Weighted clusters for the SU(4) Heisenberg model on the columnar dimer square lattice, J = (1, 0.6, 0.5)

SU(4) spins, each with four colours, sit on the infinite columnar dimer square lattice. Its 2D cell has two sites (A1, A2), and A2(−1,0) is A2 shifted by (−1,0) cells. Each cell's four bonds form three symmetry classes:
class 1, J₁ = 1: A1–A2 (making dimers)
class 2, J₂ = 0.6: A1–A2(−1,0) (making dimers)
class 3, J₃ = 0.5: A1–A1(0,1), A2–A2(0,1) (making chains)
H = Σ J Pᵢⱼ counts each bond once. Pᵢⱼ swaps two sites' colours. Bound the ground-state energy per site, e.

Bounds are rounded outwards (lower ones down, upper ones up). Unless stated otherwise, gaps and percentages come from the printed numbers.

Let p₁, p₂, p₃ be the means of ⟨P⟩ over each class. Then e = 0.5 p₁ + 0.3 p₂ + 0.5 p₃. The contents of Young diagrams with at most four rows show p₁ ≥ −1 on a bond, p₂ ≥ −1 on a bond and p₁ + p₂ + 2p₃ ≥ −3 on a four-arm star (A1, A2, A1(0,1), A1(0,−1), A2(−1,0)). Multiplying by 0.25, 0.05 and 0.25 and summing gives e ≥ −1.0500.

Any state bounds e from above. These repeat a unit along the given cell vectors, perhaps with commuting or disjoint gates on top, so that interval arithmetic can evaluate them on the infinite lattice.
optimized unit | repeated by | e ≤
four unentangled spins | (1,1) (0,2) | 10⁻⁶
one 8-site cluster | (1,2) (1,−2) | −0.6440
one 8-site cluster joined by four 2-site gates | (2,0) (0,2) | −0.6524

For Anderson's cluster bound, spread one cell's total couplings, 1 for p₁, 0.6 for p₂ and 1 for p₃, over the matching terms in a cluster, to make an operator W. Averaged over its symmetry copies, ⟨W⟩ = 2e in the ground state, so e ≥ λ/2 for its lowest eigenvalue λ. The weights can be tuned, and other terms added with weights that cancel over equivalent places, since neither changes that average. These are four of 20 clusters tried with tuned weights, each the best trade-off of bound and simplicity in its size range, except II, picked as a weaker contrast:
I, A1 with its four neighbours and two further sites: A1, A2(−1,0), A2, A1(0,1), A1(0,−1), A2(0,1), A2(0,−1)
II, a square with four of its eight neighbours: A1, A2, A2(0,1), A1(0,1), A1(1,0), A2(−1,0), A1(1,1), A2(−1,1)
III, A1 with its four neighbours and four further sites: A1, A2(−1,0), A2, A1(−1,0), A1(1,0), A1(0,1), A1(0,−1), A2(0,1), A2(0,−1)
IV, A1 with its four neighbours and five further sites: A1, A2(−1,0), A2, A1(1,0), A1(0,1), A1(0,−1), A2(−1,1), A2(−1,−1), A2(0,1), A2(0,−1)

The table has certified lower bounds on e, with the number of free weights in brackets. The gap is from a row's best bound to the best trial state's energy, relative to 0.9774, that state's depth below the infinite-temperature energy 0.325.
cluster | sites | bonds by class | equal weights | tuned weights | added pair terms | added three-site terms | gap | seconds
I | 7 | 3+1+4 | −0.9105 | −0.8857 (2) | −0.8718 (4) | −0.8698 (11) | 22% | 0.7
II | 8 | 2+4+4 | −0.9857 | −0.9795 (1) | none free | −0.9795 (2) | 33% | 0.5
III | 9 | 4+2+4 | −0.9121 | −0.8327 (4) | −0.8248 (11) | not run | 18% | 0.9
IV | 10 | 3+4+6 | −0.8729 | −0.8083 (5) | −0.8005 (14) | not run | 15% | 6
On IV, tuned weights close 29% of the gap from −0.8729 and added pair terms 3.5%. The 7 sites of I beat the 8 of II by 0.1097.

Number the sites of IV from 1 to 10. Each row's terms share its weight evenly.
for | terms | equal weight | mean in a ground state of that W | tuned weight
p₁ | 1–3 | 1/3 | −0.877 | 0.77
p₁ | 5–9, 6–10 | 2/3 | −0.943 | 0.23
p₂ | 1–2 | 0.15 | −0.205 | 0.3
p₂ | 3–4 | 0.15 | −0.429 | 0.24
p₂ | 5–7, 6–8 | 0.3 | −0.547 | 0.06
p₃ | 1–5, 1–6 | 1/3 | −0.413 | 0.5
p₃ | 2–7, 2–8 | 1/3 | −0.813 | 0.06
p₃ | 3–9, 3–10 | 1/3 | −0.470 | 0.44
Equal weights let p₃ be −0.813 on 2–7 but −0.413 on the equivalent 1–5. Tuning gives these two terms the weights 0.030 and 0.25, and both means become −0.386 in a mixture of the tuned W's lowest states. For the Young diagrams [3,3,2,2], [3,3,3,1], [4,2,2,2], [4,3,2,1], [4,4,1,1], W's lowest levels are −1.6166, −1.6164, −1.6047, −1.5961, −1.5670, and no other sector goes below the least of them. With these rounded weights, interval Cholesky factorization proves W ≥ −1.6167, so e ≥ −0.8084. The table's −0.8083 comes from a separate certificate, with the weights tuned to seven decimals.

That optimum still tells apart operators that the lattice makes equivalent. Added terms equalize the sets (a), (b) and (c) in turn, each the best of up to four tried, using six of the nine further free weights.
set | added terms | mean just before its turn | weight
(a) | P on 1–7, 1–8 | 0.418 | 0.019
(a) | P on 2–5, 2–6 | 0.102 | −0.009
(a) | P on 4–9, 4–10 | 0.108 | −0.01
(b) | P on 2–9, 2–10 | 0.561 | 0.024
(b) | P on 3–7, 3–8 | 0.479 | −0.055
(b) | P on 4–5, 4–6 | 0.554 | 0.031
(c) | P on 1–4 | −0.330 | 0.006
(c) | P on 2–3 | −0.311 | 0.019
(c) | P on 7–9, 8–10 | −0.441 | −0.025
The eight earlier weights are now 0.855, 0.145, 0.283, 0.254, 0.063, 0.482, 0.071, 0.447. With this rounding, W ≥ −1.6016, so e ≥ −0.8008, a gain of 0.0076. With unrounded weights, the three steps bring 74%, 13% and 13% of the gain. The table's −0.8005 comes from a separate certificate, with all 14 free weights tuned to seven decimals.

The best lower bound is the table's entry for IV with added pair terms, whose certificate isn't printed. So −0.8005 ≤ e ≤ −0.6524, which is 0.6524 to 0.8005 below the unentangled state's 0. Diagonalizing 8 sites with periods (1,2) (1,−2) gives an uncertified −0.7270.
uncertified mean | optimum of cluster IV | best trial state | difference × coefficient in e
p₁ | −0.9184 | −0.9399 | −0.0108
p₂ | −0.5296 | −0.1888 | 0.1022
p₃ | −0.3647 | −0.2517 | 0.0565
The last column adds up to 0.1479, which differs from cluster IV's gap of 0.1481 owing to rounding.

Retuning cluster I, without added terms, at other values of J₃ gives these bounds, beside its uncertified means:
J₃ | e ≥ | p₁ | p₂ | p₃
−0.1 | −0.8364 | −1.00 | −1.00 | 0.39
0.1 | −0.8092 | −1.00 | −1.00 | −0.10
0.3 | −0.8349 | −0.98 | −0.99 | −0.16
0.7 | −1.0089 | −0.31 | −0.91 | −0.83
0.9 | −1.1836 | −0.21 | −0.90 | −0.90
1.3 | −1.5543 | −0.08 | −0.94 | −0.95
Used as a trial state at another J₃, the original ground state has energy e + (p₃)(J₃ − 0.5), which can't be below that row's bound. Since e ≤ −0.6524, J₃ = −0.1 gives p₃ ≤ (−0.8364 + 0.6524)/(−0.6) ≤ 0.307.